Lattice gas on the garnet lattice, with a hard core, V₂, V₃ and V₄

The infinite garnet lattice has sites (0,2,−3), (−1,0,−2), (3,0,−2), (0,−2,−1), (2,−3,0), (−2,−1,0), (2,1,0), (−2,3,0), (0,2,1), (−3,0,2), (1,0,2), (0,−2,3), repeated with periods (4,4,4), (4,−4,4) and (−4,4,4), with metric R² = x² + y² + z². Each site has an occupation n = 0 or 1, and H = Σ V nᵢnⱼ, counting each pair once, with couplings labelled by symmetry class. No two particles may form a pair of class 1.

class | R² | example | pairs per site
1 | 6 | (2,1,0) to (0,2,1) | 2
2 | 14 | (−2,−1,0) to (0,2,1) | 4
3 | 16 | (2,−3,0) to (2,1,0) | 1
4 | 20 | (−2,−1,0) to (2,1,0), ends share no class-1 neighbours | 2

Bound the least energy per site E₀ at each density θ from 0 to close packing, for (V₂, V₃, V₄) = (5, −3, 3), (12, 12, −11) and (8, 2, 3).

With spatial averages θ = ⟨n⟩ and P = ⟨nᵢnⱼ⟩, the energy per site is E = 4V₂P₂ + V₃P₃ + 2V₄P₄. An inequality that holds in every state of a small cluster can be averaged over all the cluster's symmetry images. That makes it a linear constraint on these moments in any configuration, periodic or not. Below, a, b, c, … are the values on a cluster's sites, in order, and brackets give the classes of their pairs. Coexisting domains of two structures attain the chord between their points (θ, E). Kanamori's method proves a chord to be E₀ by writing E minus the chord as a sum of nonnegative terms.

For (5, −3, 3), E = 20P₂ − 3P₃ + 6P₄. A search of periodic cells suggests these structures, with moments (θ, P₂, P₃, P₄):
I: the empty lattice; (0, 0, 0, 0); E = 0
II: particles only where z ≡ 3 mod 4 (12-site cell, space group I-4c2); (1/6, 0, 1/6, 0); E = −1/2
III: particles only where y ≡ 1 mod 2 (12-site cell, space group I4₁/acd); (1/3, 0, 1/3, 1/3); E = 1

On the pair a (2,−3,0), b (2,1,0) [in class 3], L₁ = ⟨b(1−a)⟩ = θ − P₃ ≥ 0.
Chord I–II is exact, as E + 3θ = 3L₁ + 20P₂ + 6P₄ ≥ 0.
On the octahedron a (−1,0,−2), b (0,−2,−1), c (−2,−1,0), d (2,1,0), e (0,2,1), f (1,0,2) [ab, ac, bc, de, df, ef excluded; ad, ae, bd, bf, ce, cf in class 2; af, be, cd in 4], the integer N = a+b+c+d+e+f has ⟨N⟩ = 6θ and ⟨N²⟩ = 6θ + 12P₂ + 6P₄, so (N−1)(N−2) ≥ 0 gives L₂ = 1 − 6θ + 6P₂ + 3P₄ ≥ 0.
Chord II–III is exact, as E − (9θ − 2) = 3L₁ + 2L₂ + 8P₂ ≥ 0.
On (2,1,0), (0,2,1), (1,0,2) [all pairs excluded], only one particle fits, so L₃ = 1 − 3θ ≥ 0.
Also 1/3 − θ = (1/3)L₃, so III is close-packed.

So at chemical potential μ the ground state has θ = 1/6 for −3 < μ < 9. A linear program at fixed θ also bounds E₀, starting from the range that the one-site moment leaves each term alone (Fréchet's inequalities). The table gives its bound at the θ of II and III as larger clusters are admitted, and the worst gap there, relative to |E| = 1 of III.

θ | 1/6 | 1/3 | gap
each term alone (Fréchet) | −1/2 | −1 | 200%
plus L on ≤ 3 sites | −1/2 | −1 | 200%
plus L on ≤ 6 sites | −1/2 | 1 | 0

For (12, 12, −11), E = 48P₂ + 12P₃ − 22P₄. The candidates are:
I: θ = 0, E = 0
IV: particles only at (0,−2,−1), (0,2,1), with periods (4,4,4), (4,−4,4), (−4,4,4) (12-site cell, space group Fddd); (1/6, 0, 0, 1/6); E = −11/3
III: θ = 1/3, E = −10/3

On (−2,−1,0), (2,1,0) [in class 4], L₄ = ⟨b(1−a)⟩ = θ − P₄ ≥ 0.
Chord I–IV is exact, as E + 22θ = 22L₄ + 48P₂ + 12P₃ ≥ 0.
On a (−1,0,−2), b (3,0,−2), c (0,−2,−1), d (2,−3,0), e (2,1,0), f (4,−2,1), g (1,0,2), add these lines, whose means follow the arrows:
  g − (b + c + d + e + f) → −4θ
  bc + bd + bf + ce + dg + ef + fg → 7P₂
  2ab + de → 3P₃
  −2ag → −2P₄
  cf − bg → 0, in a further class 4′, with R² = 20
Over 40 allowed states the least sum is −1, so L₅ = 1 − 4θ + 7P₂ + 3P₃ − 2P₄ ≥ 0.
Chord IV–III is exact, as E − (2θ − 4) = 14L₄ + 4L₅ + 20P₂ ≥ 0.
So θ = 1/6 for −22 < μ < 2.

For (8, 2, 3), E = 32P₂ + 2P₃ + 6P₄. The candidates are:
I: θ = 0, E = 0
V: particles only at (2,1,0), (−2,3,0), with periods (4,4,4), (4,−4,4), (−4,4,4) (12-site cell, space group I4₁22); (1/6, 0, 0, 0); E = 0
VI: particles only at (0,2,−11), (0,−2,−9), (−2,1,−4), (2,3,−4), (0,−2,−1), (4,−2,1), (0,2,1), (4,2,3), (−1,0,6), (1,4,6), (0,−2,11), (0,2,13), with periods (8,0,0), (0,8,0), (4,4,20) (60-site cell, space group I4₁22); (1/5, 0, 0, 1/15); E = 2/5
III: θ = 1/3, E = 8/3

Chord I–V is exact, as E = 32P₂ + 2P₃ + 6P₄ ≥ 0.
Chord V–VI is exact, as E − (12θ − 2) = 2L₂ + 20P₂ + 2P₃ ≥ 0.
On a (3,0,−2), b (0,−2,−1), c (2,−3,0), d (2,1,0), e (4,−2,1), f (0,2,1), g (1,0,2), k (5,0,2), l (4,2,3), m (2,−1,4), add:
  −2(c + d + e + g + k) → −10θ
  2(ae + cg + de + dk + eg + em) + ab + ac + bd + gl + km + lm → 18P₂
  2(cd + gk) → 4P₃
  2ck − (af + fm) → 0, in a further class 5, with R² = 22
  cf + fk − (al + bm) → 0, in a further class 6, with R² = 30
Over 156 allowed states the least sum is −2, so L₆ = 1 − 5θ + 9P₂ + 2P₃ ≥ 0.
Chord VI–III is exact, as E − (17θ − 3) = 2L₂ + L₆ + 11P₂ ≥ 0.
So θ = 1/6 for 0 < μ < 12 and θ = 1/5 for 12 < μ < 17. At θ = 1/3 the linear program's bound, with Fréchet's inequalities always kept, drops from 8/3 to 2/3 without L₂. No other single L matters there.

The searches whose results were kept took 0.2 s, with candidate clusters and inequalities already listed.